Local energies for Rydberg atoms with blockade on a graph of six sites and ten bonds

The bonds ⟨ij⟩ are 1–2, 1–3, 1–4, 2–4, 2–5, 2–6, 3–4, 3–5, 3–6, 4–6. Each atom is 0 or 1 (excited, at energy δ), and bonded atoms are never both excited. Each allowed flip has amplitude −g. Enclose the lowest eigenvalue E₀ for
  (a) g = 3; δ = 1
  (b) g = 2; δ = 1
  (c) g = 1; δ = 2

Bounds are rounded outwards (lower ones down, upper ones up). Percentages come from the rounded numbers as printed.

(a) No off-diagonal element is positive, so by Perron–Frobenius some ground state is nonnegative and has every symmetry. Up to the site permutations (1 6) and (2 3), the amplitudes (with their weights) are ψ₁ on 000000 (1), ψ₂ on 100000 (2), ψ₃ on 010000 (2), ψ₄ on 000100 (1), ψ₅ on 000010 (1), ψ₆ on 100010 (2), ψ₇ on 100001 (1), ψ₈ on 011000 (1), ψ₉ on 000110 (1), ψ₁₀ on 100011 (1). The weight w counts the configurations that share an amplitude. H is symmetric for the squared norm Σ wψ², and ⟨H⟩ = Σ wψ(Hψ)/Σ wψ². On the amplitudes, H acts as
  (Hψ)₁ = −6ψ₂ − 6ψ₃ − 3ψ₄ − 3ψ₅
  (Hψ)₂ = −3ψ₁ + ψ₂ − 3ψ₆ − 3ψ₇
  (Hψ)₃ = −3ψ₁ + ψ₃ − 3ψ₈
  (Hψ)₄ = −3ψ₁ + ψ₄ − 3ψ₉
  (Hψ)₅ = −3ψ₁ + ψ₅ − 6ψ₆ − 3ψ₉
  (Hψ)₆ = −3ψ₂ − 3ψ₅ + 2ψ₆ − 3ψ₁₀
  (Hψ)₇ = −6ψ₂ + 2ψ₇ − 3ψ₁₀
  (Hψ)₈ = −6ψ₃ + 2ψ₈
  (Hψ)₉ = −3ψ₄ − 3ψ₅ + 2ψ₉
  (Hψ)₁₀ = −6ψ₆ − 3ψ₇ + 3ψ₁₀
The row sums are −18, −8, −5, −5, −11, −7, −7, −4, −4, −6, so E₀ ≥ −18 (Gershgorin).

For any positive ψ, the lowest level is a weighted average of the entry-by-entry ratios Hψ/ψ, as the overlap of ψ with that nonnegative ground state shows. So the least ratio is a lower bound (Barta), while ⟨H⟩ is an upper bound. ψ = (5, 3, 2, 2, 3, 2, 2, 1, 2, 2) gives Hψ = (−45, −24, −16, −19, −30, −20, −20, −10, −11, −12), with ratios −9, −8, −8, −9.5, −10, −10, −10, −10, −5.5, −6. The least gives E₀ ≥ −10, and ⟨H⟩ = (−225 − 144 − 64 − 38 − 90 − 80 − 40 − 10 − 22 − 24)/(25 + 18 + 8 + 4 + 9 + 8 + 4 + 1 + 4 + 4) = −737/85 ≤ −8.6705.

ψ = (19, 11, 7, 8, 13, 9, 8, 4, 6, 7) gives Hψ = (−171, −97, −62, −67, −116, −75, −71, −34, −51, −57), with ratios of about −9, −8.82, −8.86, −8.375, −8.92, −8.33, −8.875, −8.5, −8.5, −8.14. The least gives E₀ ≥ −9, and ⟨H⟩ = (−3249 − 2134 − 868 − 536 − 1508 − 1350 − 568 − 136 − 306 − 399)/(361 + 242 + 98 + 64 + 169 + 162 + 64 + 16 + 36 + 49) ≤ −8.7660.

Hence −9 ≤ E₀ ≤ −8.7660, a gap of 2.7% of the trial energy's depth below the best unsymmetrized configuration (at 0). Numerically (uncertified) E₀ ≈ −8.7750, so the lower bound has 96% of the slack.

(b) Now
  (Hψ)₁ = −4ψ₂ − 4ψ₃ − 2ψ₄ − 2ψ₅
  (Hψ)₂ = −2ψ₁ + ψ₂ − 2ψ₆ − 2ψ₇
  (Hψ)₃ = −2ψ₁ + ψ₃ − 2ψ₈
  (Hψ)₄ = −2ψ₁ + ψ₄ − 2ψ₉
  (Hψ)₅ = −2ψ₁ + ψ₅ − 4ψ₆ − 2ψ₉
  (Hψ)₆ = −2ψ₂ − 2ψ₅ + 2ψ₆ − 2ψ₁₀
  (Hψ)₇ = −4ψ₂ + 2ψ₇ − 2ψ₁₀
  (Hψ)₈ = −4ψ₃ + 2ψ₈
  (Hψ)₉ = −2ψ₄ − 2ψ₅ + 2ψ₉
  (Hψ)₁₀ = −4ψ₆ − 2ψ₇ + 3ψ₁₀
The row sums are −12, −5, −3, −3, −7, −4, −4, −2, −2, −3, so E₀ ≥ −12.

ψ = (5, 3, 2, 2, 3, 2, 2, 1, 2, 2) gives Hψ = (−30, −15, −10, −12, −19, −12, −12, −6, −6, −6), with ratios of about −6, −5, −5, −6, −6.33, −6, −6, −6, −3, −3. The least gives E₀ ≥ −19/3 ≥ −6.3334, and ⟨H⟩ = (−150 − 90 − 40 − 24 − 57 − 48 − 24 − 6 − 12 − 12)/(25 + 18 + 8 + 4 + 9 + 8 + 4 + 1 + 4 + 4) = −463/85 ≤ −5.4470.

ψ = (19, 10, 7, 8, 12, 7, 7, 4, 6, 5) gives Hψ = (−108, −56, −39, −42, −66, −40, −36, −20, −28, −27), with ratios of about −5.68, −5.6, −5.57, −5.25, −5.5, −5.71, −5.14, −5, −4.67, −5.4. The least gives E₀ ≥ −40/7 ≥ −5.7143, and ⟨H⟩ = (−2052 − 1120 − 546 − 336 − 792 − 560 − 252 − 80 − 168 − 135)/(361 + 200 + 98 + 64 + 144 + 98 + 49 + 16 + 36 + 25) = −6041/1091 ≤ −5.5371.

Hence −5.7143 ≤ E₀ ≤ −5.5371, a gap of 3.2% of the trial energy's depth below the best unsymmetrized configuration (at 0). Numerically E₀ ≈ −5.5453, so the lower bound has 95% of the slack.

(c) Now
  (Hψ)₁ = −2ψ₂ − 2ψ₃ − ψ₄ − ψ₅
  (Hψ)₂ = −ψ₁ + 2ψ₂ − ψ₆ − ψ₇
  (Hψ)₃ = −ψ₁ + 2ψ₃ − ψ₈
  (Hψ)₄ = −ψ₁ + 2ψ₄ − ψ₉
  (Hψ)₅ = −ψ₁ + 2ψ₅ − 2ψ₆ − ψ₉
  (Hψ)₆ = −ψ₂ − ψ₅ + 4ψ₆ − ψ₁₀
  (Hψ)₇ = −2ψ₂ + 4ψ₇ − ψ₁₀
  (Hψ)₈ = −2ψ₃ + 4ψ₈
  (Hψ)₉ = −ψ₄ − ψ₅ + 4ψ₉
  (Hψ)₁₀ = −2ψ₆ − ψ₇ + 6ψ₁₀
The row sums are −6, −1, 0, 0, −2, 1, 1, 2, 2, 3, so E₀ ≥ −6.

ψ = (6, 2, 2, 2, 3, 1, 1, 1, 1, 1) gives Hψ = (−13, −4, −3, −3, −3, −2, −1, 0, −1, 3), with ratios of about −2.17, −2, −1.5, −1.5, −1, −2, −1, 0, −1, 3. The least gives E₀ ≥ −13/6 ≥ −2.1667, and ⟨H⟩ = (−78 − 16 − 12 − 6 − 9 − 4 − 1 − 1 + 3)/(36 + 8 + 8 + 4 + 9 + 2 + 1 + 1 + 1 + 1) = −124/71 ≤ −1.7464.

ψ = (14, 5, 4, 4, 5, 2, 2, 2, 2, 1) gives Hψ = (−27, −8, −8, −8, −10, −3, −3, 0, −1, 0), with ratios of about −1.93, −1.6, −2, −2, −2, −1.5, −1.5, 0, −0.5, 0. The least gives E₀ ≥ −2, and ⟨H⟩ = (−378 − 80 − 64 − 32 − 50 − 12 − 6 − 2)/(196 + 50 + 32 + 16 + 25 + 8 + 4 + 4 + 4 + 1) = −156/85 ≤ −1.8352.

Hence −2 ≤ E₀ ≤ −1.8352, a gap of 9.0% of the trial energy's depth below the best unsymmetrized configuration (at 0). Numerically E₀ ≈ −1.8533, so the lower bound has 89% of the slack.